A sum of squares for the XY model on an infinite stub chain

Each site has a spin ½ with Pauli matrices X, Y, Z, and a string is a product of these. H is the sum of h over all shifts of the site numbers by multiples of 3. Enclose the ground-state energy per cell, e₀, for
  (a) h = 2X₁X₂ + 2X₁X₃ + X₃X₄ + 2Y₁Y₂ + 2Y₁Y₃ + 2Y₃Y₄
  (b) h = 4X₁X₂ + 4X₁X₃ + 4X₃X₄ + Y₁Y₂ + Y₁Y₃ + 3Y₃Y₄
  (c) h = −X₁X₂ − X₁X₃ − X₃X₄ − Y₁Y₂ − Y₁Y₃ − Y₃Y₄

Bounds are rounded outwards (lower ones down, upper ones up). Unless stated otherwise, percentages come from the rounded numbers as printed.

(a) Giving each term its own lowest eigenvalue, e₀ ≥ −11. The aim is to write the energy as a constant plus squares A†A, whose means cannot be negative. H is unchanged by shifts. Average the ground state over them, and write ≃ between operators that then have equal means. In A†A, two strings with real coefficients leave a cross term only if they commute, and a relative factor i reverses that. Take
  A₁ = 5 + X₁X₂ + 2X₃X₄ + 4Y₁Y₃
    A₁² = 46 + 10X₁X₂ + 20X₃X₄ + 40Y₁Y₃ + 4X₁X₂X₃X₄
  A₂ = 3 + 4Y₃Y₄ − iZ₁Y₂X₃ − 3iY₃Z₄X₅
    A₂†A₂ = 35 + 24Y₃Y₄ − 8Z₁Y₂Z₃Y₄ + 24X₄X₅ ≃ 35 + 24Y₃Y₄ − 8Z₁Y₂Z₃Y₄ + 24X₁X₂
  A₃ = 4X₁ + 3X₃ + 3iZ₁Y₂ + iZ₃Y₄
    A₃†A₃ = 35 + 24X₁X₃ + 24Y₁Y₂ + 6Y₃Y₄ + 6Z₁Y₂Z₃Y₄
Let W = 12A₁² + 15A₂†A₂ + 20A₃†A₃, and compare it with the energy term by term:
operator | coefficient in W | in 240h
X₁X₂ | 12·10 + 15·24 = 480 | 480
X₁X₃ | 20·24 = 480 | 480
X₃X₄ | 12·20 = 240 | 240
Y₁Y₂ | 20·24 = 480 | 480
Y₁Y₃ | 12·40 = 480 | 480
Y₃Y₄ | 15·24 + 20·6 = 480 | 480
X₁X₂X₃X₄ | 12·4 = 48 | 0
Z₁Y₂Z₃Y₄ | 15·(−8) + 20·6 = 0 | 0
1 | 12·46 + 15·35 + 20·35 = 1777 | 0
So 240h ≃ W − 1777 − 48X₁X₂X₃X₄. As ⟨W⟩ ≥ 0 and no string's mean exceeds 1 in size, e₀ ≥ (−1777 − 48)/240 = −365/48 ≥ −7.6042.

For an upper bound, take the state (unnormalized, with Z = 1 on ↑), repeated every three sites:
  2|↑↑↑⟩ − 4i|↑↑↓⟩ − 5i|↑↓↑⟩ − 6|↑↓↓⟩ + 6i|↓↑↑⟩ + 5|↓↑↓⟩ + 4|↓↓↑⟩ − 2i|↓↓↓⟩ on sites 1, 2 and 3, with ⟨X₁⟩ = ⟨X₃⟩ = 0, ⟨Y₁⟩ = 64/81, ⟨Y₃⟩ = ⟨Y₁Y₂⟩ = −76/81, ⟨X₁X₂⟩ = −44/81, ⟨X₁X₃⟩ = −28/81, ⟨Y₁Y₃⟩ = −68/81
A term's mean is the product of its parts' means in the blocks. This gives ⟨h⟩ = 2·(−44/81) + 2·(−28/81) + 2·(−76/81) + 2·(−68/81) + 2·(−76/81)·(64/81) ≤ −6.8160.

Hence −7.6042 ≤ e₀ ≤ −6.8160, a gap of 12% of the trial energy's depth below the spectrum's mean (at 0). A ring of 12 sites gives −6.968 (uncertified). Of the unrounded lower bound's slack in that ring, in shares rounded to add up, the squares in turn hold 33%, 27%, 15%, and the leftover terms 25%.

(b) Term by term, e₀ ≥ −17. Average as before. Take
  A₁ = 4 + 4X₃X₄ + Y₁Y₃
    A₁² = 33 + 32X₃X₄ + 8Y₁Y₃
  A₂ = 6 + 3X₁X₃ + 9Y₃Y₄ − 8iY₃Z₄X₅
    A₂†A₂ = 190 + 36X₁X₃ + 108Y₃Y₄ + 48X₁Z₃Z₄X₅ + 144X₄X₅ ≃ 190 + 36X₁X₃ + 108Y₃Y₄ + 48X₁Z₃Z₄X₅ + 144X₁X₂
  A₃ = 9 + 12X₁X₃ + 3iZ₁Y₂X₃ + 4iY₃Z₄X₅
    A₃†A₃ = 250 + 216X₁X₃ + 72Y₁Y₂ − 96X₁Z₃Z₄X₅
Let W = 9A₁² + 2A₂†A₂ + A₃†A₃:
operator | in W | in 72h
X₁X₂ | 2·144 = 288 | 288
X₁X₃ | 2·36 + 216 = 288 | 288
X₃X₄ | 9·32 = 288 | 288
Y₁Y₂ | 72 | 72
Y₁Y₃ | 9·8 = 72 | 72
Y₃Y₄ | 2·108 = 216 | 216
X₁Z₃Z₄X₅ | 2·48 − 96 = 0 | 0
1 | 9·33 + 2·190 + 250 = 927 | 0
So 72h ≃ W − 927. As ⟨W⟩ ≥ 0, e₀ ≥ −103/8 = −12.875.

For an upper bound, take the state, repeated every three sites:
  4|↑↑↑⟩ − 5|↑↑↓⟩ + 6|↑↓↑⟩ − 5|↑↓↓⟩ − 5|↓↑↑⟩ + 6|↓↑↓⟩ − 5|↓↓↑⟩ + 4|↓↓↓⟩ on sites 3, 4 and 5, with ⟨X₃⟩ = ⟨X₃X₄⟩ = ⟨X₄X₅⟩ = −50/51, ⟨Y₃⟩ = ⟨Y₄⟩ = 0, ⟨X₄⟩ = 49/51, ⟨Y₃Y₄⟩ = ⟨Y₄Y₅⟩ = −10/51
This gives ⟨h⟩ = 4·(−50/51) + 4·(49/51)·(−50/51) + 4·(−50/51) − 10/51 + 3·(−10/51) ≤ −12.3952.

Hence −12.875 ≤ e₀ ≤ −12.3952, a gap of 3.9% of the trial energy's depth below the spectrum's mean (at 0). A ring of 12 sites gives −12.483. The squares hold 26%, 13%, 61%.

(c) Term by term, e₀ ≥ −6. Average as before. Take
  A₁ = 2 − 3X₁X₃ + 2iZ₁Y₂X₃ + iY₃Z₄X₅
    A₁†A₁ = 18 − 12X₁X₃ − 12Y₁Y₂ + 6X₁Z₃Z₄X₅
  A₂ = 2 − 3X₃X₄ + iZ₁X₂Y₃ + 2iX₃Z₄Y₅
    A₂†A₂ = 18 − 12X₃X₄ + 6Z₁X₂Z₃X₄ − 12Y₄Y₅ ≃ 18 − 12X₃X₄ + 6Z₁X₂Z₃X₄ − 12Y₁Y₂
  A₃ = 2 − X₁X₂ − 2Y₁Y₃ − iY₁Z₃X₄
    A₃†A₃ = 10 − 4X₁X₂ − 8Y₁Y₃ − 2Z₁X₂Z₃X₄ − 4X₃X₄
  A₄ = 2Y₃ − 2Y₄ + iX₁Z₃ − iZ₄X₅
    A₄†A₄ = 10 − 8Y₃Y₄ − 4X₁X₃ − 4X₄X₅ − 2X₁Z₃Z₄X₅ ≃ 10 − 8Y₃Y₄ − 4X₁X₃ − 4X₁X₂ − 2X₁Z₃Z₄X₅
Let W = A₁†A₁ + A₂†A₂ + 3A₃†A₃ + 3A₄†A₄:
operator | in W | in 24h
X₁X₂ | 3·(−4) + 3·(−4) = −24 | −24
X₁X₃ | −12 + 3·(−4) = −24 | −24
X₃X₄ | −12 + 3·(−4) = −24 | −24
Y₁Y₂ | −12 − 12 = −24 | −24
Y₁Y₃ | 3·(−8) = −24 | −24
Y₃Y₄ | 3·(−8) = −24 | −24
X₁Z₃Z₄X₅ | 6 + 3·(−2) = 0 | 0
Z₁X₂Z₃X₄ | 6 + 3·(−2) = 0 | 0
1 | 18 + 18 + 3·10 + 3·10 = 96 | 0
So 24h ≃ W − 96. Thus e₀ ≥ −4.

For an upper bound, start from the uniform mixture with X₁X₂ = X₁X₃ = X₃X₄ = 1, repeated every three sites. With c = cos θ and s = sin θ, U = exp(iθG/2) has U†PU = cP + i·sPG if P anticommutes with G. Apply U, with all its repeats, in turn for
  G = Z₁Y₂X₃, c₁ = 15/17, s₁ = −8/17
  G = Z₁X₂Y₃, c₂ = 12/13, s₂ = −5/13
  G = Y₃Z₄X₅, c₃ = 24/25, s₃ = −7/25
Only products of the fixed strings have nonzero means in the starting state, so ⟨X₁X₂⟩ = c₂c₃ = 288/325, ⟨X₁X₃⟩ = c₁c₃² = 1728/2125, ⟨X₃X₄⟩ = c₁c₂² = 2160/2873, ⟨Y₁Y₂⟩ = −s₁ = 8/17, ⟨Y₁Y₃⟩ = −s₂c₃ = 24/65, ⟨Y₃Y₄⟩ = −c₂s₃ = 84/325. This gives ⟨h⟩ = −288/325 − 1728/2125 − 2160/2873 − 8/17 − 24/65 − 84/325 ≤ −3.5494.

Hence −4 ≤ e₀ ≤ −3.5494, a gap of 13% of the trial energy's depth below the spectrum's mean (at 0). A ring of 12 sites gives −3.688. The squares hold 23%, 23%, 27%, 27%.